Four pairs in 8 evenly spaced levels, with a separable coupling

A grain has 8 twofold levels at ε₁, …, ε₈ = 0, 1, …, 7. With b_i† creating a pair in level i and n_i = b_i†b_i = 0 or 1, H = Σ 2ε_i n_i − Σ G_ij b_i†b_j, where G_ij = 2·ij/64. Bound the lowest energy E of 8 electrons that are all paired (70 states).

Bounds are rounded outwards (lower ones down, upper ones up). Gaps come from the printed numbers.

The best single filling of four levels gives E ≤ 12 − 0.9375 = 11.0625. Second-order perturbation theory lowers that by 0.625²/1.72 + 0.75²/3.375 + 0.875²/4.97 + 1²/6.5 + … (16 terms) ≈ 1.060, to 10.003, which the bounds below show to be over E. ⟨H⟩ is linear in the positive matrix P_ij = ⟨b_i†b_j⟩ of trace 4, and a single pair's energies are ≥ −0.10, 1.48, 3.03, 4.89, …, so E ≥ 4·(−0.10) = −0.40. Yang's cap of 4·5/8 = 5/2 on P's eigenvalues gives E ≥ (5/2)·(−0.10) + (3/2)·1.48 ≥ 1.97.

Projected BCS gives E ≤ 8.437 and diagonalization gives E ≤ 8.431, a gain of 2.6315 on the single filling, and gaps are shares of that. Minimizing ⟨H⟩ under more and more conditions that every state obeys (⪰ 0 marks a Gram matrix) gives lower bounds:
(1) P ⪰ 0, ⟨n_i⟩ ≤ 1 and Σ⟨n_i⟩ = 4 (36 moments, 20 ms): E ≥ 4.051, gap 166%. This optimum has |P(1,2)| = 1.00, above √((1 − ⟨n₁⟩)(1 − ⟨n₂⟩)) = √((1 − 1.00)(1 − 1.00)), which (2) forbids.
(2) Holes, ⟨b_i b_j†⟩ ⪰ 0 (36 moments, 30 ms): E ≥ 6.613, gap 69%.
(3) Positive density matrices for all 28 sets of two levels (64 moments, 90 ms): E ≥ 6.613, no gain to these digits.
(4) ⟨n_i n_j⟩ ⪰ 0 and Σ_j ⟨n_i n_j⟩ = 4⟨n_i⟩ (64 moments, 0.1 s): E ≥ 8.390, gap 1.6%.
(5) The 16 matrices ⟨m b_i†b_j + (1 − m) b_j b_i†⟩ ⪰ 0, with m = n_k or 1 − n_k and i, j ≠ k (64 moments, 0.1 s): E ≥ 8.390, no gain to these digits.
(6) Both halves of (5) separately, with Σ_(k≠i,j) ⟨n_k b_i†b_j⟩ = 3 P_ij for i ≠ j (232 moments, 0.2 s): E ≥ 8.395, gap 1.4%.
At (5), dropping (2) gives 8.376, (3) gives 6.911 and (4) gives 7.634.

Some of the moments at some of these optima (uncertified), beside the trial states':
optimum | (1) | (2) | (4) | projected BCS | diagonalization
⟨n₁⟩ | 1.00 | 0.96 | 0.99 | 0.99 | 0.99
⟨n₂⟩ | 1.00 | 0.54 | 0.95 | 0.95 | 0.95
⟨n₃⟩ | 0.81 | 0.50 | 0.81 | 0.80 | 0.81
⟨n₄⟩ | 0.37 | 0.50 | 0.53 | 0.52 | 0.52
⟨n₅⟩ | 0.26 | 0.49 | 0.26 | 0.27 | 0.27
⟨n₆⟩ | 0.21 | 0.41 | 0.18 | 0.19 | 0.19
⟨n₇⟩ | 0.18 | 0.32 | 0.15 | 0.15 | 0.15
⟨n₈⟩ | 0.17 | 0.28 | 0.13 | 0.13 | 0.13
P(4,1) | 0.61 | 0.13 | 0.05 | 0.05 | 0.05
P(4,3) | 0.55 | 0.50 | 0.19 | 0.24 | 0.24
P(4,5) | 0.31 | 0.49 | 0.34 | 0.30 | 0.31
P(4,6) | 0.28 | 0.45 | 0.27 | 0.26 | 0.26
P(4,8) | 0.25 | 0.37 | 0.22 | 0.22 | 0.22
P's top eigenvalue | 4.00 | 3.03 | 1.60 | 1.61 | 1.60

So E is 8.395 to 8.431, with the lower bound from step (6), whose own certificate isn't printed. Other sectors are bounded by separate runs of step (6) and of the trial states. With levels 4 and 5 blocked by single electrons (energy 3 + 4) and three pairs in the rest, the total is 12.094 to 12.098. Breaking that pair changes the energy by 3.663 to 3.703, against 1 without interaction. With levels 3 and 5 blocked by single electrons (energy 2 + 4) and three pairs in the rest, the total is 12.322 to 12.327. Breaking that pair changes the energy by 3.891 to 3.932, against 2 without interaction.